Two-dimensional LiBe⁶⁺ at a bond length of 0.6, odd in x: a lower bound from the local energy, built term by term

An electron moves in the xz plane around two fixed nuclei on the z axis: A, of charge 4, at z = −0.3, and B, of charge 3, at z = 0.3. Its distances are a from A and b from B. E is the lowest level that is odd in x. In atomic units, without the constant Coulomb energy between A and B,
  H = −∇²/2 + V, with V = −4/a − 3/b.
A large variational calculation gives E ≈ −7.98833 (computed), and the continuum for this symmetry starts at 0. The task is to prove a lower bound without a basis set.

Use the elliptic coordinates λ = 5(a + b)/3 and μ = 5(a − b)/3, and let p = λ² − μ², so that λ ≥ 1, −1 ≤ μ ≤ 1 and V = 10μ/(3p) − 70λ/(3p). The lowest state is unique and has no nodes beyond those that its symmetry forces, so it is χ times a function of λ and μ, where χ = x. As ∇²χ = 0, ∇²(χf) = χΔf, where Δf = ∇²f + 2∇χ·∇f/χ. Then
  |∇λ|² = 100(λ² − 1)/(9p), |∇μ|² = 100(1 − μ²)/(9p), ∇λ·∇μ = 0, Δλ = 100λ/(3p), Δμ = −100μ/(3p).

The local energy of φ = χ exp(−S) is
  W = Hφ/φ = V + ΔS/2 − |∇S|²/2.
For any state ψ of this form, integration by parts gives ⟨ψ|H − W|ψ⟩ = ∫|∇ψ − ψ∇φ/φ|²/2 ≥ 0, so E ≥ inf W (Barta's inequality). Here S must be finite inside the region. It may have cusps, but no kink across a line, which would add a delta function to W. W is concave in the coefficients of S, so optimizing them is a convex problem with one constraint for each configuration, and only a few constraints are active. Adding a multiple of f to S changes W at the rate Δf/2 − ∇S·∇f. It can raise the best bound by at most its coefficient times the sum of these rates, weighted by the active constraints' Lagrange multipliers. Limits are for ε → 0⁺. Where W diverges, the constraint is that its leading coefficient is not negative, and the rates are those of that coefficient. The rates use the printed coefficients. Multipliers and optimized values are only computed. The multipliers add up to 1, apart from those where W diverges, and negligible ones are left out. “Proved” means that W ≥ the bound, with its denominators cleared, was verified rigorously for all configurations by Bernstein subdivision. Proved bounds are rounded down, and the gaps and their percentages come from the bounds and E as printed.

Start with S = αλ + βμ, for which
  W = −50α²(λ² − 1)/(9p) − 50β²(1 − μ²)/(9p) + 10(5α − 7)λ/(3p) + 10(1 − 5β)μ/(3p).
With β = 0.2 and α = 1.4, E ≥ −10.9 is proved, which leaves a gap of 2.9 to the computed E.
At the optimum, the active constraints are:
  (1) λ = 3, μ = 1 (on the axis, 0.60 from B): W = −50α²/9 + 25α/4 − 25β/12 − 25/3, multiplier 1
  (2) λ = 1, μ = ε − 1 (at A): εW → 25α/3 + 25β/3 − 40/3, multiplier 0.68
  (3) λ = 1 + ε, μ = 1 (at B): εW → 25α/3 − 25β/3 − 10, multiplier 0.43
Constraint (1) lies on μ = 1, where
  W = −50α²/9 + 10(1 − 5β)/(3(λ² − 1)) + 10(5α − 7)λ/(3(λ² − 1)).

Each new term comes from a scan of simple ones, with constants sized from the variational wave function. Every candidate in turn is added, with all the coefficients roughly optimized, and one is picked by how much of the gap it closes, with a penalty for a long Δf. The other candidates shown are sampled afterwards, favouring those that gain, but leaving out any that beat it or nearly tie. Pairs of the candidates shown are tried too, though some may be skipped. A pair is kept only if it looks clearly better than those tried that include the term picked and have no tiny coefficient. The search also tries dropping a term that it added earlier, or changing any constant in it. These tries are reported only when they are adopted.

Round 1. About 50 candidates are tried for a term γf, including these:
  f = μ², Δf = 200(1 − 4μ²)/(9p).
  f = λμ, Δf = 0.
  f = ln(λ² + μ²), Δf = 400(1 + λ² + μ²)/(9(λ² + μ²)²).
  f = ln(5 + λ + μ), Δf = (300(λ − μ)/(5 + λ + μ) + 100(μ² − λ²)/(5 + λ + μ)²)/(9p).
Two more from the sample are left out, because their weighted sums of rates are unreliable.
With all the coefficients optimized again:
  f | rates at (1), (2), (3) | weighted sum | best γ | bound
  μ² | −4.2, −17, −17 | −23 | −0.19 | −8.19
  λμ | −16, 0, 0 | −16 | no gain (meaning under about 1% of what is left to gain)
  ln(λ² + μ²) | −6.9, 0, 0 | −6.9 | no gain
  ln(5 + λ + μ) | −1.3, 3.3, 0 | 0.94 | no gain
Keep μ², so that S = αλ + βμ + γμ².
With γ = −0.19, β = 0.24 and α = 1.12, E ≥ −8.2 is proved, which leaves a gap of 0.21.
At the optimum, the active constraints are:
  (1) λ = 1.88, μ = −0.41 (0.44 from A): multiplier 0.87
  (2) λ = 1.87, μ = 1 (on the axis, 0.26 from B): multiplier 0.13

Round 2. About 45 candidates are tried for a term δf, including these:
  f = 1/(4 + μ), Δf = (300μ/(4 + μ)² + 200(1 − μ²)/(4 + μ)³)/(9p).
  f = λμ.
  f = μ²/(0.3 + μ²), Δf = −2000(14μ² − 1)/((3 + 10μ²)³(λ² − μ²)).
  f = ln(λ² + μ²).
  f = ln(1 + λ), Δf = (300λ/(1 + λ) − 100(λ² − 1)/(1 + λ)²)/(9p).
With all the coefficients optimized again:
  f | rates at (1), (2) | weighted sum | best δ | bound
  1/(4 + μ) | −0.014, 0.27 | 0.023 | 3.0 | −8.146
  λμ | 1.80, −12.4 | −0.046 | no gain
  μ²/(0.3 + μ²) | −2.7, −2.4 | −2.7 | −0.0044 | −8.182
  ln(λ² + μ²) | −1.7, −4.3 | −2.0 | −0.040 | −8.120
  ln(1 + λ) | −0.53, −0.66 | −0.55 | −0.27 | −8.052
Keep ln(1 + λ), so that S = αλ + βμ + γμ² + δ ln(1 + λ).
With δ = −0.267, γ = −0.184, β = 0.233 and α = 1.204, E ≥ −8.054 is proved, which leaves a gap of 0.066.
At the optimum, the active constraints are:
  (1) λ = 1.74, μ = −0.41 (0.40 from A): multiplier 0.79
  (2) λ = 1.73, μ = 1 (on the axis, 0.22 from B): multiplier 0.11
  (3) λ = 1/ε + 1, μ = 0 (far away, in the midplane): W → −50α²/9, multiplier 0.1
Constraint (3) lies on λ = 1/ε + 1, where
  W → −50α²/9.

Round 3. About 40 candidates are tried for a term ηf, including these:
  f = μ⁴/λ², Δf = 200(2μ²/λ² − μ⁴/λ⁴ − 4μ⁴/λ²)/(3p).
  f = μ²/λ, Δf = 100(2/λ − 2μ²/λ³ − 9μ²/λ)/(9p).
  f = 1/(4 + μ).
  f = μ³, Δf = 100(2μ − 5μ³)/(3p).
  f = ln(5 + λ − μ), Δf = (300(λ + μ)/(5 + λ − μ) + 100(μ² − λ²)/(5 + λ − μ)²)/(9p).
  f = ln(5 + λ²), Δf = (200(4λ² − 1)/(5 + λ²) + 400(λ² − λ⁴)/(5 + λ²)²)/(9p).
With all the coefficients optimized again:
  f | rates at (1), (2), (3) | weighted sum | best η | bound
  μ⁴/λ² | 1.03, −8.30, 0 | −0.099 | no gain
  μ²/λ | 1.5, −8.2, 0 | 0.28 | no gain
  1/(4 + μ) | −0.019, 0.33, 0 | 0.021 | 2.9 | −8.004
  μ³ | −3.4, −25, 0 | −5.4 | −0.014 | −8.012
  ln(5 + λ − μ) | −0.070, 1.7, 0 | 0.13 | 0.044 | −8.049
  ln(5 + λ²) | 0.86, 1.3, 0 | 0.82 | 0.013 | −8.043
Keep 1/(4 + μ), so that S = αλ + βμ + γμ² + δ ln(1 + λ) + η/(4 + μ).
With η = 2.9, δ = −0.272, γ = −0.2258, β = 0.412 and α = 1.2, E ≥ −8.0052 is proved, which leaves a gap of 0.017.
At the optimum, the active constraints are:
  (1) λ = 1.75, μ = −0.41 (0.40 from A): multiplier 0.54
  (2) λ = 1.74, μ = 0.56 (0.35 from B): multiplier 0.31
  (3) λ = 1/ε + 1, μ = 0 (far away, in the midplane): W → −50α²/9, multiplier 0.1
  (4) λ = 1.74, μ = −1 (on the axis, 0.22 from A): multiplier 0.05
Constraint (4) lies on μ = −1, where
  W = 50δλ/(3(1 + λ)(λ² − 1)) − 50δ/(9(1 + λ)²) + 10(45β − 90γ − 5η − 9)/(27(λ² − 1)) + 10(5α − 7)λ/(3(λ² − 1)) − 50(α + δ/(1 + λ))²/9.

Round 4. About 35 candidates are tried for a term ζf, including these:
  f = ln(5 + λ²).
  f = ln(1.3 − μ), Δf = (300μ/(1.3 − μ) − 100(1 − μ²)/(1.3 − μ)²)/(9p).
  f = ln(1.3 + μ), Δf = (100(μ² − 1)/(1.3 + μ)² − 300μ/(1.3 + μ))/(9p).
  f = ln(5 + λ² − μ²), Δf = (400(λ² − μ² − λ⁴ + μ⁴)/(5 + λ² − μ²)² − 400(1 − 2λ² − 2μ²)/(5 + λ² − μ²))/(9p).
With all the coefficients optimized again:
  f | rates at (1), (2), (3), (4) | weighted sum | best ζ | bound
  ln(5 + λ²) | 0.83, 0.93, 0, 1.2 | 0.80 | 0.014 | −7.9944
  ln(1.3 − μ) | −1.23, 2.16, 0, −3.57 | −0.17 | −0.0068 | −8.0033
  ln(1.3 + μ) | −0.70, −2.3, 0, 27 | 0.26 | 0.0043 | −8.0033
  ln(5 + λ² − μ²) | 0.53, 1.0, 0, 3.6 | 0.78 | 0.012 | −7.9965
Keep ln(5 + λ²), so that S = αλ + βμ + γμ² + δ ln(1 + λ) + η/(4 + μ) + ζ ln(5 + λ²).
With ζ = 0.014, η = 2.9, δ = −0.287, γ = −0.2256, β = 0.4119 and α = 1.19885, E ≥ −7.9947 is proved, which leaves a gap of 0.0064.

In all, S = 1.19885λ + 0.4119μ − 0.2256μ² − 0.287 ln(1 + λ) + 2.9/(4 + μ) + 0.014 ln(5 + λ²)
gives E ≥ −7.9947. The gap is 0.22% of the first one, and 0.080% of the binding energy. Optimized, all the terms give −7.9944, and leaving out one that was added earlier would give:
  without μ²: −8.32
  without ln(1 + λ): −8.086
  without 1/(4 + μ): −8.043